Bounds on the magnetization of the Hubbard model of polyacene

An infinite chain of C4H2 units is modelled by one π orbital on each of the sites A, B, C, D (carbon). Each cell's bonds, with the far end's cell offset in brackets, are of two types:
  α: A–B, C–D, B–A(1), D–C(1), with t = 2.4
  β: A–C, with t = 2.2
Coordination numbers are 3 for A and C, and 2 for B and D.

  H = −Σ_bonds t T_ij + Σ_sites (U/2) q_i²,

with T_ij = Σ_σ (c†_iσ c_jσ + h.c.) and q_i = n_i − 1. Here U = 5. Energies are in eV. There is n = 1 electron per site. Let m be twice the total Sᶻ per site, and e(m) the lowest energy per site at that m. How large can m be in a ground state, with and without a field term −b m?

Bounds are rounded outwards (lower ones down, upper ones up), the lines' intercepts down and trial values Φ up; a tiny safety margin can shift even round values. Percentages come from the printed numbers, and the percentage of saturation is rounded up.

Lower bounds come from Anderson's argument. In a symmetry-averaged state equivalent terms have equal means, so one cell of H − 2bSᶻ has the same mean as any cluster operator h with the same total coefficient for each type of term. That mean is at least the lowest level of h over all particle numbers. The equivalent sites are A ~ C and B ~ D. The coefficients are optimized on the sites B0 A1 B1 C1, and then on A0 B0 C0 D0 A1 B1 C1, there with T_ij and S_i·S_j allowed on further pairs (S_i the spin at i), in 6 s a point. Sites are named by position, so B1 is site B of cell 1. Upper bounds are from matrix-product states of bond dimension up to 56. The gap between the two is given relative to the energy 2.239 that the lowest trial state gains over uncorrelated sites, filled at random so as to minimize just the on-site terms. These have energy 0.

At m = 1/4, with sites numbered from 1 as listed, the coefficients on four sites, at b = 0.46, round to
  h = −9.6(T_12 + T_23)/2 − 2.2 T_24 + 5.04 q_2² − 0.04 q_4² + 5(q_1² + q_3²)/2 − 2.09 Sᶻ_2 + 0.25 Sᶻ_4 − 1.84(Sᶻ_1 + Sᶻ_3)/2.
With 0, 1, 2, … electrons the lowest levels are about 10.00, −1.74, −9.02, −10.889, −10.889, −10.889, −9.02, −1.74, 10.00. The proved minimum gives e ≥ [−10.8891 + 0.46]/4 ≥ −2.608.

At m = 5/6, the coefficients on four sites, at b = 4.36, round to
  h = −9.6(T_12 + T_23)/2 − 2.2 T_24 + 5.21 q_2² − 0.21 q_4² + 5(q_1² + q_3²)/2 − 14.25 Sᶻ_2 − 3.19 Sᶻ_4 − 17.44(Sᶻ_1 + Sᶻ_3)/2.
The levels are about 10.00, −7.13, −13.99, −17.06, −17.440, −17.06, −13.99, −7.13, 10.00. The proved minimum gives e ≥ [−17.4401 + 4.36 × 10/3]/4 ≥ −0.727.

The table's other lower bounds, including all those on 7 sites, come from separate certificates that are not shown. Unless stated otherwise, what follows uses the better lower bound in each row. Full polarization is m = 1. Each certificate holds at every m, as a line of slope b below e(m).
m | lower bound, 4 sites | lower bound, 7 sites | upper bound | gap | the better bound's line
0 | −2.624 | −2.490 | −2.239 | 11% | −2.49
1/4 | −2.608 | −2.315 | −2.043 | 12% | −2.76 + 1.778m
1/2 | −2.178 | −1.725 | −1.540 | 8.3% | −2.999 + 2.548m
2/3 | −1.453 | −1.288 | −1.137 | 6.7% | −3.077 + 2.683m
3/4 | −1.090 | −1.020 | −0.900 | 5.4% | −4.078 + 4.077m
5/6 | −0.727 | −0.680 | −0.622 | 2.6% | −4.078 + 4.077m
The fully polarized state is a single product state, with e(1) = 0 exactly.

Without a field, no line may lie above a trial energy at the ground state's m. Here the state with m = 0 reaches −2.239, so m ≤ (−2.239 + 2.760)/1.778 ≤ 0.30. That is 30% of saturation at most. The lattice is bipartite with equal sublattices and half filled, so by Lieb's theorem finite periodic samples of even length have singlet ground states. By convexity and spin reversal e(0) is the minimum, so full polarization costs at least 0.000 + 2.239 = 2.239 and at most 0.000 + 2.490 = 2.49 eV per site. To beat the state with m = 5/6, saturation needs b ≥ (0.000 + 0.622)/(1/6) ≥ 3.732.

In a field, m minimizes e − bm. A line a + sm and a trial value Φ of e − bm then require a + (s − b)m ≤ Φ.
  At b = 1 the state with m = 1/4 reaches −2.293, so m ≤ (−2.293 + 2.999)/(2.548 − 1) ≤ 0.46.
  At b = 1.5 the state with m = 1/4 reaches −2.418, so m ≤ (−2.418 + 2.999)/(2.548 − 1.5) ≤ 0.56.
  At b = 2.5 the state with m = 2/3 reaches −2.803, so m ≥ (−2.803 + 2.490)/(0 − 2.5) ≥ 0.12 and m ≤ (−2.803 + 4.078)/(4.077 − 2.5) ≤ 0.81.
  At b = 3.5 the state with m = 5/6 reaches −3.538, so m ≥ (−3.538 + 2.999)/(2.548 − 3.5) ≥ 0.56 and m ≤ (−3.538 + 4.078)/(4.077 − 3.5) ≤ 0.94.

Convexity also brackets the field that holds a given m between chords (lower limits under 0.01 are left out):
  m = 1/4: b ≤ (−1.137 + 2.315)/(5/12) ≤ 2.83
  m = 1/2: b ≥ (−1.725 + 2.043)/0.25 ≥ 1.27 and b ≤ (−0.900 + 1.725)/0.25 ≤ 3.30
  m = 2/3: b ≥ (−1.288 + 2.043)/(5/12) ≥ 1.81 and b ≤ (0.000 + 1.288)/(1/3) ≤ 3.87
  m = 3/4: b ≥ (−1.020 + 1.540)/0.25 ≥ 2.08 and b ≤ (0.000 + 1.020)/0.25 ≤ 4.08
  m = 5/6: b ≥ (−0.680 + 1.137)/(1/6) ≥ 2.74 and b ≤ (0.000 + 0.680)/(1/6) ≤ 4.08